Weighted cluster bounds for the t–J model on the comb at n = 1/3

Spin-½ electrons move on an infinite one-dimensional lattice with sites A and B in each cell, and the operators c are projected so that no site is doubly occupied. Each cell's bonds, with the far end's cell offset in brackets, are of two types:
  α (backbone): A–A(1), with t = 1, J = 1
  β (teeth): A–B, with t = 1.5, J = 2.25
Coordination numbers are 3 for A, and 1 for B.

  H = Σ_bonds [−t T_ij + J(S_i·S_j − (1/4) n_i n_j)],

with T_ij = Σ_σ (c†_iσ c_jσ + h.c.), n_i = n_i↑ + n_i↓ and S_i the spin at i. There are n = 1/3 electrons per site, or 2/3 per cell, and e is the ground-state energy per site. How well do clusters of 2 to 10 sites bound e from below?

Bounds are rounded outwards (lower ones down, upper ones up), and levels are rounded down unless marked “about”. Unless stated otherwise, gaps and percentages come from the printed numbers.

Single bonds. Sharing each site's terms equally among its bonds writes H − μ Σ n_i, with μ = −2.6, as a sum of two-site operators h.
  α, 1 per cell (1 = A, 2 = A): h = −T_12 + S_1·S_2 − 0.25 n_1 n_2 + (13/15)(n_1 + n_2). With N = 0 to 2 electrons the lowest levels are 0, −2/15 and 11/15.
  β, 1 per cell (1 = A, 2 = B): h = −1.5 T_12 + 2.25 S_1·S_2 − 0.5625 n_1 n_2 + (13/15) n_1 + 2.6 n_2. The levels are 0, 26/15 − (1/30)√2701 ≥ 0.0009 and 73/60.
A cell has ⟨Σ n_i⟩ = 2/3, so e ≥ [−0.1334 + 0 − 2.6 × 2/3]/2 ≥ −0.9334.

Upper bounds come from trial states. Uncorrelated sites, filled at random, have energy −13/288. A Fermi sea with one fixed spin direction on each site (a net spin of 0.17 per site) gives e ≤ −0.6789. Matrix-product states of bond dimension 16, 40 and 100 give e ≤ −0.7606, −0.7625 and −0.7628. A gap is the distance from a lower bound to −0.7628, relative to the energy −13/288 + 0.7628 ≈ 0.7177 gained over the uncorrelated sites.

Anderson's clusters. Averaging a ground state over the lattice's symmetries keeps its energy and gives equivalent terms equal means. So if a cluster operator h has the same total coefficient, for each type of term, as one cell of H − μ Σ n_i, then 2e − (2/3)μ = ⟨h⟩, which is at least the lowest level λ of h over all sectors of particle number and Sᶻ. Each bound has its own best μ, and a cluster's means refer to a mixture of the lowest states of h with the right density. The table gives the lower bound on e when each total is shared equally, and when the shares are optimized. Sites are named by position, so B1 is site B of cell 1.
row | sites | shape | bonds | largest sector | equal weights | optimized | gap | seconds
(a) | A0 B0 A1 | path | 1α 1β | 6 | −0.9181 | −0.8768 | 16% | <0.1
(b) | A0 B0 A1 B1 | path | 1α 2β | 12 | −0.8446 | −0.8446 | 11% | <0.1
(c) | A0 A1 B1 A2 | star | 2α 1β | 12 | −0.9232 | −0.8325 | 9.7% | <0.1
(d) | A0 B0 A1 B1 A2 | tree | 2α 2β | 30 | −0.8677 | −0.8272 | 9.0% | <0.1
(e) | A0 B0 A1 B1 A2 B2 | tree | 2α 3β | 90 | −0.8330 | −0.8267 | 8.9% | 0.1
(f) | A0 A1 B1 A2 B2 A3 | tree | 3α 2β | 90 | −0.9085 | −0.8092 | 6.5% | 0.1
(g) | A0 B0 A1 B1 A2 B2 A3 | tree | 3α 3β | 210 | −0.8317 | −0.7950 | 4.5% | 0.2
(h) | A0 B0 A1 B1 A2 B2 A3 B3 | tree | 3α 4β | 560 | −0.7931 | −0.7869 | 3.4% | 0.3
(i) | A0 A1 B1 A2 B2 A3 B3 A4 | tree | 4α 3β | 560 | −0.8593 | −0.7869 | 3.4% | 0.5
(j) | A0 B0 A1 B1 A2 B2 A3 B3 A4 | tree | 4α 4β | 1680 | −0.8176 | −0.7825 | 2.7% | 2
(k) | A0 B0 A1 B1 A2 B2 A3 B3 A4 B4 | tree | 4α 5β | 4200 | −0.7876 | −0.7792 | 2.3% | 5
(l) | A0 A1 B1 A2 B2 A3 B3 A4 B4 A5 | tree | 5α 4β | 4200 | −0.8410 | −0.7795 | 2.3% | 5
With equal weights (c), (d), (f), (i), (j) and (l) each lose to some smaller cluster. Optimized, (h) with 8 sites beats every equal-weight row.

Number the sites as listed, from 1. Row (a) has bonds α 13, β 12. Its optimized weights, at μ = −1.54, round to
  h = −T_13 − 1.5 T_12 + S_1·S_3 + 2.25 S_1·S_2 − 0.25 n_1 n_3 − 0.5625 n_1 n_2 + 1.25 n_1 + 0.29 n_3 + 1.54 n_2.
With 0, 1, 2, … electrons the lowest levels are about 0.00, −0.726, −0.730, 0.48. The proved minimum gives e ≥ [−0.7297 − 1.54 × 2/3]/2 ≥ −0.8782. A separate certificate, not shown, has less rounded coefficients, and its own minimum over all particle numbers gives −0.8768.

Row (d) has bonds α 13 35, β 12 34. Its optimized weights, at μ = −2.04, round to
  h = −0.67 T_13 − 0.33 T_35 − 1.18 T_12 − 0.32 T_34 + 0.62 S_1·S_3 + 0.38 S_3·S_5 + 1.7 S_1·S_2 + 0.55 S_3·S_4 − 0.29 n_1 n_3 + 0.04 n_3 n_5 − 1.05 n_1 n_2 + 0.4875 n_3 n_4 + 1.17 n_1 + 0.68 n_3 + 0.19 n_5 + 1.77 n_2 + 0.27 n_4.
The levels are about 0.00, −0.294, −0.294, 0.06, 0.49, 1.48. The proved minimum gives e ≥ [−0.2945 − 2.04 × 2/3]/2 ≥ −0.8273. A separate certificate with less rounded coefficients gives −0.8272.

Row (f) has bonds α 12 24 46, β 23 45. Its optimized weights, at μ = −1.52, round to
  h = −0.44(T_12 + T_46)/2 − 0.56 T_24 − 1.5(T_23 + T_45)/2 + 0.71(S_1·S_2 + S_4·S_6)/2 + 0.29 S_2·S_4 + 2.25(S_2·S_3 + S_4·S_5)/2 + 0.09(n_1 n_2 + n_4 n_6)/2 − 0.34 n_2 n_4 − 0.5625(n_2 n_3 + n_4 n_5)/2 + 1.52(n_2 + n_4)/2 + 1.52(n_3 + n_5)/2.
The levels are about 0.00, −0.40, −0.605, −0.606, −0.52, −0.05, 0.48. The proved minimum gives e ≥ [−0.6061 − 1.52 × 2/3]/2 ≥ −0.8098. A separate certificate with less rounded coefficients gives −0.8092.

Row (h) has bonds α 13 35 57, β 12 34 56 78. In its certificate, at μ = −1.6, h is the sum over rows of the coefficient times the average of the operators.
operators | equal share | mean at equal shares (uncertified) | optimized coefficient, rounded
T_ij on α bonds, total −1:
  T_13, T_57 | 2/3 | 0.59 | −0.55
  T_35 | 1/3 | 0.53 | −0.45
T_ij on β bonds, total −1.5:
  T_12, T_78 | 1/2 | 0.55 | −0.88
  T_34, T_56 | 1/2 | 0.53 | −0.62
S_i·S_j on α bonds, total 1:
  S_1·S_3, S_5·S_7 | 2/3 | −0.08 | 0.6
  S_3·S_5 | 1/3 | −0.09 | 0.4
n_i n_j on α bonds, total −0.25:
  n_1 n_3, n_5 n_7 | 2/3 | 0.13 | −0.06
  n_3 n_5 | 1/3 | 0.19 | −0.19
S_i·S_j on β bonds, total 2.25:
  S_1·S_2, S_7·S_8 | 1/2 | −0.02 | 1.62
  S_3·S_4, S_5·S_6 | 1/2 | −0.04 | 0.63
n_i n_j on β bonds, total −0.5625:
  n_1 n_2, n_7 n_8 | 1/2 | 0.03 | −0.53
  n_3 n_4, n_5 n_6 | 1/2 | 0.05 | −0.0325
n_i on A, total 1.6:
  n_1, n_7 | 1/2 | 0.40 | 0.72
  n_3, n_5 | 1/2 | 0.48 | 0.88
n_i on B, total 1.6:
  n_2, n_8 | 1/2 | 0.23 | 1.14
  n_4, n_6 | 1/2 | 0.22 | 0.46
The levels are about 0.00, −0.34, −0.507, −0.507, −0.475, −0.35, −0.23, 0.08, 0.61. The proved minimum gives e ≥ [−0.5072 − 1.6 × 2/3]/2 ≥ −0.7870. A separate certificate with less rounded coefficients gives −0.7869. Equal weights let ⟨n_3⟩ exceed ⟨n_1⟩ by 0.08, and the optimum brings both to about 0.45.

Reweighting (h) gains 0.0062, or 20% of its gap at equal weights. By the unrounded bounds of separate runs, reweighting only n_i n_j gives 42% of that gain, only n_i gives 41%, only S_i·S_j gives 18% and only T_ij gives 14%. Reweighting all but n_i n_j gives 99%, all but n_i gives 84%, all but S_i·S_j gives 97% and all but T_ij gives 92%.

The gap 0.0241 of (h) splits among the terms of H by the difference of their uncertified means:
term | coefficient per site | mean in the bound | in the best trial state | part of the gap
T_ij on α bonds | −0.5 | 0.56103 | 0.51251 | 0.024
T_ij on β bonds | −0.75 | 0.54255 | 0.54724 | −0.004
S_i·S_j on α bonds | 0.5 | −0.07927 | −0.07022 | 0.005
n_i n_j on α bonds | −0.125 | 0.14313 | 0.14988 | −0.001
S_i·S_j on β bonds | 1.125 | −0.02767 | −0.02800 | −0.0004
n_i n_j on β bonds | −9/32 | 0.03837 | 0.03846 | −0.00003

Result: −0.7792 ≤ e ≤ −0.7628, a gap of 2.3%. The lower bound comes from row (k), by a separate certificate that is not shown. The best mean-field energy found, −0.6789, is too high by 0.0839 to 0.1003.